Ground-state bootstrap of a chain of quartic oscillators

On the whole of ℝ⁴, with ħ = 1, H = ½(p_x² + p_y² + p_z² + p_w²) + V and
  V = 0.1(x⁴ + y⁴ + z⁴ + w⁴) + 0.25[(y − z)⁴ + (z − w)⁴] + (x − y)².
Bound the ground energy E₀ on both sides.

Bounds, including derived ones, are rounded outwards (lower ones down, upper ones up). Widths, growth factors and percentages come from the printed numbers, and keep two significant digits.

Expanded, V = 0.1x⁴ + 0.35y⁴ − y³z + 1.5y²z² − yz³ + 0.6z⁴ − z³w + 1.5z²w² − zw³ + 0.35w⁴ + x² − 2xy + y². The ground state is invariant under (x, y, z, w) → (−x, −y, −z, −w). The partial derivatives of V are
  V_x = 0.4x³ + 2x − 2y
  V_y = 1.4y³ − 3y²z + 3yz² − z³ − 2x + 2y
  V_z = −y³ + 3y²z − 3yz² + 2.4z³ − 3z²w + 3zw² − w³
  V_w = −z³ + 3z²w − 3zw² + 1.4w³
Stationarity, ⟨[H, O]⟩ = 0, gives
  O = xp_x: ⟨p_x²⟩ = 0.4⟨x⁴⟩ + 2⟨x²⟩ − 2⟨xy⟩
  O = yp_y: ⟨p_y²⟩ = 1.4⟨y⁴⟩ − 3⟨y³z⟩ + 3⟨y²z²⟩ − ⟨yz³⟩ − 2⟨xy⟩ + 2⟨y²⟩
  O = zp_z: ⟨p_z²⟩ = −⟨y³z⟩ + 3⟨y²z²⟩ − 3⟨yz³⟩ + 2.4⟨z⁴⟩ − 3⟨z³w⟩ + 3⟨z²w²⟩ − ⟨zw³⟩
  O = wp_w: ⟨p_w²⟩ = −⟨z³w⟩ + 3⟨z²w²⟩ − 3⟨zw³⟩ + 1.4⟨w⁴⟩
  O = xp_y − yp_x: −0.4⟨x³y⟩ + 1.4⟨xy³⟩ − 3⟨xy²z⟩ + 3⟨xyz²⟩ − ⟨xz³⟩ − 2⟨x²⟩ + 2⟨y²⟩ = 0
  O = xp_z − zp_x: −0.4⟨x³z⟩ − ⟨xy³⟩ + 3⟨xy²z⟩ − 3⟨xyz²⟩ + 2.4⟨xz³⟩ − 3⟨xz²w⟩ + 3⟨xzw²⟩ − ⟨xw³⟩ − 2⟨xz⟩ + 2⟨yz⟩ = 0
So E₀ = ⟨ε⟩, with ε = 0.3x⁴ + 1.05y⁴ − 3y³z + 4.5y²z² − 3yz³ + 1.8z⁴ − 3z³w + 4.5z²w² − 3zw³ + 1.05w⁴ + 2x² − 4xy + 2y².

Every state has ⟨O†O⟩ ≥ 0, and the ground state also has ⟨O†[H, O]⟩ ≥ 0, as O cannot lower its energy. For O = ∂_x + W, with a polynomial W, these are ⟨P⟩ ≥ 0 and ⟨N⟩ ≥ 0, where
  P = xV_x + W² − W_x, N = ½V_xx − 2WV_x + 0.5|∇W|², and likewise in the other variables.

From below:
  O = ∂_x + 1.3x − 0.7y − 0.1z: P₁ = 0.4x⁴ + 3.69x² − 3.82xy − 0.26xz + 0.49y² + 0.14yz + 0.01z² − 1.3
  O = ∂_y − 0.7x + 1.5y − 0.3z: P₂ = 1.4y⁴ − 3y³z + 3y²z² − yz³ + 0.49x² − 4.1xy + 0.42xz + 4.25y² − 0.9yz + 0.09z² − 1.5
  O = ∂_z − 0.1x − 0.3y + 1.3z − 0.3w: P₃ = −y³z + 3y²z² − 3yz³ + 2.4z⁴ − 3z³w + 3z²w² − zw³ + 0.01x² + 0.06xy − 0.26xz + 0.06xw + 0.09y² − 0.78yz + 0.18yw + 1.69z² − 0.78zw + 0.09w² − 1.3
  O = ∂_w − 0.3z + w: P₄ = −z³w + 3z²w² − 3zw³ + 1.4w⁴ + 0.09z² − 0.6zw + w² − 1
  ε − 0.5P₁ − 0.5P₂ − 0.5P₃ − 0.5P₄ = 0.1x⁴ + 0.35y⁴ − y³z + 1.5y²z² − yz³ + 0.6z⁴ − z³w + 1.5z²w² − zw³ + 0.35w⁴ − 0.095x² − 0.07xy + 0.05xz − 0.03xw − 0.415y² + 0.77yz − 0.09yw − 0.94z² + 0.69zw − 0.545w² + 2.55
This is 2.04 plus a sum of squares, whose exact Gram matrix has size 11.
Hence E₀ ≥ 2.04.

From above:
  O = ∂_x + 1.8x − 0.1y: N₅ = −1.44x⁴ + 0.08x³y − 6.6x² + 7.6xy − 0.4y² + 2.625
  O = ∂_y − 0.1x + 2.4y − 0.2z − 0.1w: N₆ = 0.28xy³ − 0.6xy²z + 0.6xyz² − 0.2xz³ − 6.72y⁴ + 14.96y³z + 0.28y³w − 15.6y²z² − 0.6y²zw + 6yz³ + 0.6yz²w − 0.4z⁴ − 0.2z³w − 0.4x² + 10xy − 0.8xz − 0.4xw − 7.5y² − 2.2yz + 0.4yw + 1.5z² + 3.91
  O = ∂_z − 0.2y + 2.5z − 0.2w: N₇ = −0.4y⁴ + 6.2y³z − 0.4y³w − 16.2y²z² + 1.2y²zw + 15.96yz³ − 2.4yz²w + 1.2yzw² − 0.4yw³ − 12z⁴ + 15.96z³w − 16.2z²w² + 6.2zw³ − 0.4w⁴ + 1.5y² − 3yz + 3.6z² − 3zw + 1.5w² + 3.165
  O = ∂_w − 0.1y − 0.2z + 1.9w: N₈ = −0.2yz³ + 0.6yz²w − 0.6yzw² + 0.28yw³ − 0.4z⁴ + 5z³w − 12.6z²w² + 11.96zw³ − 5.32w⁴ + 1.5z² − 3zw + 2.1w² + 1.83
  −ε − 0.29N₅ − 0.21N₆ − 0.2N₇ − 0.27N₈ = 0.1176x⁴ − 0.0232x³y − 0.0588xy³ + 0.126xy²z − 0.126xyz² + 0.042xz³ + 0.4412y⁴ − 1.3816y³z + 0.0212y³w + 2.016y²z² − 0.114y²zw − 1.398yz³ + 0.192yz²w − 0.078yzw² + 0.0044yw³ + 0.792z⁴ − 1.5z³w + 2.142z²w² − 1.4692zw³ + 0.4664w⁴ − 0.002x² − 0.304xy + 0.168xz + 0.084xw − 0.609y² + 1.062yz − 0.084yw − 1.44z² + 1.41zw − 0.867w² − 2.70945
This is −3.6 plus a sum of squares, whose exact Gram matrix has size 11.
Hence E₀ ≤ 3.6.

Give weight 1 to x, y, z and w and weight 2 to each momentum. Both conditions, for all O up to a total weight, and stationarity, for products of two such O, form a semidefinite program in the moments. Its least and greatest ⟨H⟩ bound E₀, and its duals are checked exactly. The width between the bounds is relative to the zero-point energy, E₀ − min V ≈ 2.58.

constraints | free moments | lower | upper | width | seconds
⟨V⟩ with position moments only | 45 | 0 | none | — | 0.04
weight 2, without ⟨O†[H, O]⟩ ≥ 0 | 39 | 2.15 | none | — | 0.05
weight 2 (19 operators) | 39 | 2.15 | 3.23 | 0.42 | 0.08
weight 3 (55 operators) | 143 | 2.5731 | 2.616 | 0.017 | 2

Trial states give E₀ ≤ 2.87 (Hartree product) and E₀ ≤ 2.5763 (15 oscillator states a variable). The bootstrap's upper bound passes the first at weight 3.

With constraints left out at weight 3, each bound's distance from the opposite end of the best interval, [2.5731, 2.5763], grows by the factor in brackets:

restriction | lower | upper
momenta appear in no product | 2.5673 (×2.8) | 3.07 (×12)
no O above weight 2 mixes three variables | 2.5728 (×1.1) | 2.616 (×1.0)
⟨O†O⟩ only without momenta | 1.28 (×410) | 3.10 (×12)
no O of weight 3 acts on x | 2.534 (×13) | 2.666 (×2.2)

The same constraints bound other means. The further columns are uncertified.

mean of | certified at weight 3 | a loose optimum at weight 2, without ⟨O†[H, O]⟩ ≥ 0 | Hartree product state
x² | [0.422, 0.435] | 0.5363 | 0.32
y² | [0.364, 0.379] | 0.47 | 0.26
z² | [0.369, 0.389] | 0.47 | 0.26
w² | [0.436, 0.462] | 0.58 | 0.34
xy | [0.165, 0.180] | 0.27 | 0 within 10⁻⁴
zw | [0.143, 0.163] | 0.17 | 0 within 10⁻⁴
yw | [0.063, 0.082] | 0.076 | 0 within 10⁻⁴
x⁴ | [0.517, 0.548] | 0.2876 | 0.31
p_x² | [0.7223, 0.7277] | 0.65 | 0.77

The loose optimum has ⟨x⁴⟩/⟨x²⟩² = 1.00, as if |x| took a single value, while the true ratio is in [2.73, 3.08]. The variance of y is at least 0.364, so the dipole sum rule makes its polarizability at least 4 × 0.364² ≥ 0.529. A Gaussian with variances 0.32, 0.25, 0.26 and 0.34 gives E₀ ≤ 2.879, above the best upper bound by 12% of the zero-point energy.